A band-filling lower bound for the Hubbard model on the honeycomb lattice with second-neighbour bonds at n = 1

Spin-½ electrons move on an infinite two-dimensional lattice with sites A and B in each cell. Each cell's bonds, with the far end's cell offset in brackets, are of two types:
  α (first neighbours): A–B, B–A(1,0), B–A(0,1), with t = 1
  β (second neighbours): A–A(1,0), B–B(1,0), A–A(0,1), B–B(0,1), A–A(1,−1), B–B(1,−1), with t = −0.2
Each site has nine bonds.

  H = −Σ_bonds t T_ij + Σ_sites U d_i,

with T_ij = Σ_σ (c†_iσ c_jσ + h.c.), n_i = n_i↑ + n_i↓ and d_i = n_i↑ n_i↓. Here U = 4. There is n = 1 electron per site, and e is the ground-state energy per site. How well does Pauli's principle for the Hubbard operators bound e?

Bounds are rounded outwards (lower ones down, upper ones up). Gaps and percentages come from the printed numbers.

All sites are equivalent, so a ground state averaged over lattice symmetries and spin rotations has ⟨n_iσ⟩ = 1/2. Split c_σ into ξ_σ = c_σ(1 − n_−σ) and η_σ = c_σ n_−σ. Their mean anticommutators are 1/2 and 1/2, with no cross term. On a site Σ_σ η†η = 2d and ξ†η = 0, so for any μ and λ, H − μN is a quadratic form in (ξ, η). Each level ε of the hopping matrix gives it the block [[ε − μ, ε − λ], [ε − λ, ε − μ + 2]]. Since 0 ≤ A†A ≤ {A, A†} for any sum A of these operators, the matching block of occupations lies between 0 and diag(1/2, 1/2). Its least energy f is the sum of the negative eigenvalues of that diagonal matrix times the form's block. They solve E² − τE + D = 0, with τ the product's trace and D its determinant. With both spins,
  e ≥ μ + 2 avg f(ε),
where avg is the mean over the levels.

At wave vector k the levels solve ε² − (0.8 cos k₁ + 0.8 cos k₂ + 0.8 cos(k₁ − k₂))ε − 2.76 − 1.84 cos k₁ − 1.84 cos k₂ + 0.08 cos 2k₁ + 0.16 cos(k₁ + k₂) − 1.84 cos(k₁ − k₂) + 0.08 cos 2k₂ + 0.16 cos(2k₁ − k₂) + 0.16 cos(k₁ − 2k₂) + 0.08 cos(2k₁ − 2k₂) = 0. Let w sum the products of t over the walks of j steps from A to each site. By j:
    1: 1 on B(−1,0), B(0,−1), B; −0.2 on A(−1,0), A(−1,1), A(0,−1), A(0,1), A(1,−1), A(1,0). Σw² = 3.24.
    2: 3.24 on A; 1.08 on 6 sites; −0.8 on 6 sites; −0.4 on 6 sites; 0.08 on 6 sites; 0.04 on 6 sites. Σw² = 22.344.
    3: 6.2 on 3 sites; −3.696 on A; −3.12 on 6 sites; 2.72 on 3 sites; 1.6 on 6 sites; −1.248 on 6 sites; −0.648 on 6 sites; 0.36 on 6 sites; 0.24 on 3 sites; 0.12 on 6 sites; −0.024 on 12 sites; −0.008 on 6 sites. Σw² = 237.85056.
    4: 22.344 on A; −14.144 on 3 sites; 13.136 on 6 sites; −10.752 on 3 sites; −7.264 on 6 sites; 4.9568 on 6 sites; 3.2144 on 6 sites; −2.88 on 6 sites; −1.984 on 3 sites; −1.12 on 6 sites; 0.7456 on 12 sites; 0.2592 on 6 sites; −0.192 on 3 sites; −0.128 on 6 sites; −0.096 on 6 sites; −0.032 on 6 sites; 0.0096 on 6 sites; 0.0064 on 12 sites; 0.0016 on 6 sites. Σw² ≈ 3084.0.
The moment M_j = avg ε^j is (−1)^j w at the start, and M_2j = Σw². These and longer walks give M_1 = 0, M_2 = 3.24, M_3 = 3.696, M_4 = 22.344, M_5 = 58.1952, M_6 = 237.85056, M_7 ≈ 807.34 and M_8 ≈ 3084.0. Numbers marked ≈ are rounded from exact fractions, which the later steps use.

A site's |t| add up to 4.2, so x = ε/4.2 lies in [−1, 1], and any polynomial p(x) ≤ f there gives a bound. It suffices that p ≤ 0, p ≤ τ and p² − τp + D ≥ 0, which exact root isolation confirms. The mean of x^j is M_j/4.2^j, shown rounded where it is long.
  μ = 0.9, λ = 0: τ = ε + 0.1, D = 0.05ε − 0.2475, p = −2.141x² + 2.1x − 0.587, and 0.9 + 2(−0.587 − 2.141 × 9/49) gives e ≥ −1.0605.
  μ = 0.6, λ = −0.5: τ = ε + 0.4, D = −0.05ε − 0.2725, p = −0.266x⁴ + 1.514x³ − 2.262x² + 1.331x − 0.42, and 0.6 + 2(−0.42 − 2.262 × 9/49 + 1.514 × 22/441 − 0.266 × 95/1323) gives e ≥ −0.9581.
  μ = 0.7, λ = −0.3: τ = ε + 0.3, D = −0.25, p = −0.93x⁶ − 0.62x⁵ + 2.286x⁴ + 0.891x³ − 2.995x² + 1.643x − 0.412, and 0.7 + 2(−0.412 − 2.995 × 9/49 + 0.891 × 22/441 + 2.286 × 95/1323 − 0.62 × 0.044529 − 0.93 × 0.043332) gives e ≥ −0.9429.
For the last, with each entry rounded from its exact value:
ε | τ | D | roots | f | p
−4.2 | −3.900 | −0.250 | −3.963, 0.063 | −3.963 | −3.965
−3.15 | −2.850 | −0.250 | −2.935, 0.085 | −2.935 | −3.000
−2.1 | −1.800 | −0.250 | −1.930, 0.130 | −1.930 | −1.946
−1.05 | −0.750 | −0.250 | −1.000, 0.250 | −1.000 | −1.015
0 | 0.300 | −0.250 | −0.372, 0.672 | −0.372 | −0.412
1.05 | 1.350 | −0.250 | −0.165, 1.515 | −0.165 | −0.166
2.1 | 2.400 | −0.250 | −0.100, 2.500 | −0.100 | −0.119
3.15 | 3.450 | −0.250 | −0.071, 3.521 | −0.071 | −0.078
4.2 | 4.500 | −0.250 | −0.055, 4.555 | −0.055 | −0.137

Upper bounds come from trial states. Uncorrelated sites, filled at random so as to minimize just the on-site terms, have energy 0. A Hartree–Fock state (local spins up to 0.34, hardly any net spin) gives e ≤ −0.6738. Separate strips holding 13/18 of the bonds, in matrix-product states of bond dimension 120, give e ≤ −0.6724. A gap is the distance from a lower bound to −0.6738, relative to the energy 0.6738 gained over the uncorrelated sites.

Higher degrees use longer walks:
highest degree allowed | μ | λ | lower bound | gap | seconds
2 | 0.9 | 0 | −1.0605 | 57% | 0.2
4 | 0.6 | −0.5 | −0.9581 | 42% | 0.2
6 | 0.7 | −0.3 | −0.9429 | 40% | 0.3
8 | 0.74 | −0.32 | −0.9245 | 37% | 0.3
12 | 0.78 | −0.31 | −0.9230 | 37% | 0.9
16 | 0.8 | −0.31 | −0.9224 | 37% | 0.9
24 | 0.67 | −0.31 | −0.9224 | 37% | 2

Bounding the two parts of H separately gives −1.5761 for the free band (at degree 24) and 0 for the on-site term, a gap of 134%. The table's last row closes 72% of that. With λ = μ, so that no multiple of ξ†η = 0 is added to H − μ Σ c†c, degree 24 gives −1.2273 in place of −0.9224.

Anderson's bound instead spreads one cell of H − μN over equivalent terms of an operator h on the sites A01 B01 A02 B10 A11 B11, numbered from 1, and takes its lowest level over all particle numbers. Sites are named by position, so B10 is site B of cell (1,0). The best weights, at μ = 0.87, round to
  h = −1.96(T_12 + T_23 + T_45 + T_56)/4 − 1.04 T_25 + 0.42(T_13 + T_46)/2 + 0.78(T_15 + T_24 + T_26 + T_35)/4 + 0.49(d_1 + d_3 + d_4 + d_6)/4 + 7.51(d_2 + d_5)/2 + 0.49(n_1 + n_3 + n_4 + n_6)/4 − 2.23(n_2 + n_5)/2.
With 0, 1, 2, … electrons the lowest levels are about 0.00, −2.22, −3.43, −3.52, −3.60, −3.653, −3.671, −3.658, −3.652, −3.04, −2.37, 0.57, 4.52. The proved minimum gives e ≥ [−3.6707 + 0.87 × 2]/2 ≥ −0.9654. A separate certificate, not shown, has less rounded coefficients, and its own minimum over all particle numbers gives −0.9634.
Below, U varies, and new upper bounds are from mean-field states.
U | separate parts | degree 24 | cluster | upper bound
1 | −1.5761 | −1.3535 | −1.4973 | −1.3244
2 | −1.5761 | −1.1770 | −1.2925 | −1.0744
4 | −1.5761 | −0.9224 | −0.9634 | −0.6738
8 | −1.5761 | −0.6286 | −0.5597 | −0.3639
16 | −1.5761 | −0.3706 | −0.2733 | −0.1860
The cluster beats the degree-24 bound at U = 8 and 16.

Result: −0.9224 ≤ e ≤ −0.6738, a gap of 37%. The lower bound comes from band filling at degree 16, by a separate certificate that is not shown.